Testing ten moments of five fermion modes

The c are fermion operators, and n = c†c. Does any state have these means?
  (a) ⟨n₁n₃⟩ = 0.25, ⟨n₂n₄⟩ = 0.25, ⟨n₂n₅⟩ = 0.25, ⟨n₄n₅⟩ = 0.25, ⟨n₂c†₄c₅⟩ = 0.25, ⟨n₄c†₂c₅⟩ = 0.25, ⟨n₅c†₂c₄⟩ = −0.25, ⟨c†₁c†₃c₄c₂⟩ = 0, ⟨c†₁c†₃c₅c₂⟩ = 0, ⟨c†₁c†₃c₅c₄⟩ = 0
  (b) ⟨n₁n₃⟩ = 0.22, ⟨n₂n₄⟩ = 0.02, ⟨n₂n₅⟩ = 0.1, ⟨n₄n₅⟩ = 0.42, ⟨n₂c†₄c₅⟩ = 0, ⟨n₄c†₂c₅⟩ = 0.08, ⟨n₅c†₂c₄⟩ = 0.2, ⟨c†₁c†₃c₄c₂⟩ = −0.02, ⟨c†₁c†₃c₅c₂⟩ = 0, ⟨c†₁c†₃c₅c₄⟩ = 0.08
  (c) ⟨n₁n₃⟩ = 0.44, ⟨n₂n₄⟩ = 0.34, ⟨n₂n₅⟩ = 0.08, ⟨n₄n₅⟩ = 0.1, ⟨n₂c†₄c₅⟩ = 0, ⟨n₄c†₂c₅⟩ = 0.04, ⟨n₅c†₂c₄⟩ = 0, ⟨c†₁c†₃c₄c₂⟩ = 0, ⟨c†₁c†₃c₅c₂⟩ = 0.16, ⟨c†₁c†₃c₅c₄⟩ = 0.16
  (d) ⟨n₁n₃⟩ = 0.2, ⟨n₂n₄⟩ = 0.05, ⟨n₂n₅⟩ = 0.05, ⟨n₄n₅⟩ = 0.2, ⟨n₂c†₄c₅⟩ = −0.05, ⟨n₄c†₂c₅⟩ = 0.1, ⟨n₅c†₂c₄⟩ = 0.1, ⟨c†₁c†₃c₄c₂⟩ = −0.1, ⟨c†₁c†₃c₅c₂⟩ = 0.1, ⟨c†₁c†₃c₅c₄⟩ = 0

(a) For A = x₁·c₃c₁ + x₂·c₄c₂ + x₃·c₅c₂ + x₄·c₅c₄ with real x, every state has ⟨A†A⟩ = xᵀMx ≥ 0 (the D condition). Here Mᵢⱼ is the real part of ⟨Oᵢ†Oⱼ⟩, for the operators O in A. The given means are real, so the adjoint of each operator has the same mean:
  M₁₁ = ⟨n₁n₃⟩; M₁₂ = ⟨c†₁c†₃c₄c₂⟩; M₁₃ = ⟨c†₁c†₃c₅c₂⟩; M₁₄ = ⟨c†₁c†₃c₅c₄⟩
  M₂₂ = ⟨n₂n₄⟩; M₂₃ = ⟨n₂c†₄c₅⟩; M₂₄ = −⟨n₄c†₂c₅⟩
  M₃₃ = ⟨n₂n₅⟩; M₃₄ = ⟨n₅c†₂c₄⟩
  M₄₄ = ⟨n₄n₅⟩
With the given numbers, M = [[0.25, 0, 0, 0], [0, 0.25, 0.25, −0.25], [0, 0.25, 0.25, −0.25], [0, −0.25, −0.25, 0.25]]. No principal 2 × 2 minor is negative. Completing squares,
  4xᵀMx = x₁² + (x₂ + x₃ − x₄)².

No square has a negative coefficient, which proves nothing by itself. But the means are those of −|11100⟩ + 2|11010⟩ + 2|11001⟩ − 2|10110⟩ − 2|10011⟩ + |01110⟩ + |01101⟩ + |00111⟩ (created in the order of the modes), of squared norm 20.

(b) With the given numbers, M = [[0.22, −0.02, 0, 0.08], [−0.02, 0.02, 0, −0.08], [0, 0, 0.1, 0.2], [0.08, −0.08, 0.2, 0.42]]. Completing squares,
  50xᵀMx = 5(x₃ + 2x₄)² + (−x₁ + x₂ − 4x₄)² + 10x₁² − 15x₄².

The squared forms are independent, so a negative coefficient makes xᵀMx negative for some x, and no state has these means. For example, A = c₄c₂ − c₅c₂ + c₅c₄ demands ⟨n₂n₄⟩ + ⟨n₂n₅⟩ + ⟨n₄n₅⟩ − 2⟨n₂c†₄c₅⟩ − 2⟨n₄c†₂c₅⟩ − 2⟨n₅c†₂c₄⟩ ≥ 0, but 0.02 + 0.1 + 0.42 − 2·0.08 − 2·0.2 = −0.02.

(c) With the given numbers, M = [[0.44, 0, 0.16, 0.16], [0, 0.34, 0, −0.04], [0.16, 0, 0.08, 0], [0.16, −0.04, 0, 0.1]]. Completing squares,
  50xᵀMx = 4(2x₁ + x₃)² + (2/3)(3x₁ + 4x₄)² + (1/17)(17x₂ − 2x₄)² − (301/51)x₄².

No state has these means: A = c₃c₁ − c₅c₂ − c₅c₄ demands ⟨n₁n₃⟩ + ⟨n₂n₅⟩ + ⟨n₄n₅⟩ + 2⟨n₅c†₂c₄⟩ − 2⟨c†₁c†₃c₅c₂⟩ − 2⟨c†₁c†₃c₅c₄⟩ ≥ 0, but 0.44 + 0.08 + 0.1 − 2·0.16 − 2·0.16 = −0.02.

(d) With the given numbers, M = [[0.2, −0.1, 0.1, 0], [−0.1, 0.05, −0.05, −0.1], [0.1, −0.05, 0.05, 0.1], [0, −0.1, 0.1, 0.2]]. Completing squares,
  20xᵀMx = (2x₁ − x₂ + x₃)² + (−x₂ + x₃ + 2x₄)² − (x₂ − x₃)².

No state has these means: A = c₃c₁ + c₄c₂ − c₅c₂ + c₅c₄ demands ⟨n₁n₃⟩ + ⟨n₂n₄⟩ + ⟨n₂n₅⟩ + ⟨n₄n₅⟩ − 2⟨n₂c†₄c₅⟩ − 2⟨n₄c†₂c₅⟩ − 2⟨n₅c†₂c₄⟩ + 2⟨c†₁c†₃c₄c₂⟩ − 2⟨c†₁c†₃c₅c₂⟩ + 2⟨c†₁c†₃c₅c₄⟩ ≥ 0, but 0.2 + 0.05 + 0.05 + 0.2 − 2·(−0.05) − 2·0.1 − 2·0.1 + 2·(−0.1) − 2·0.1 = −0.2.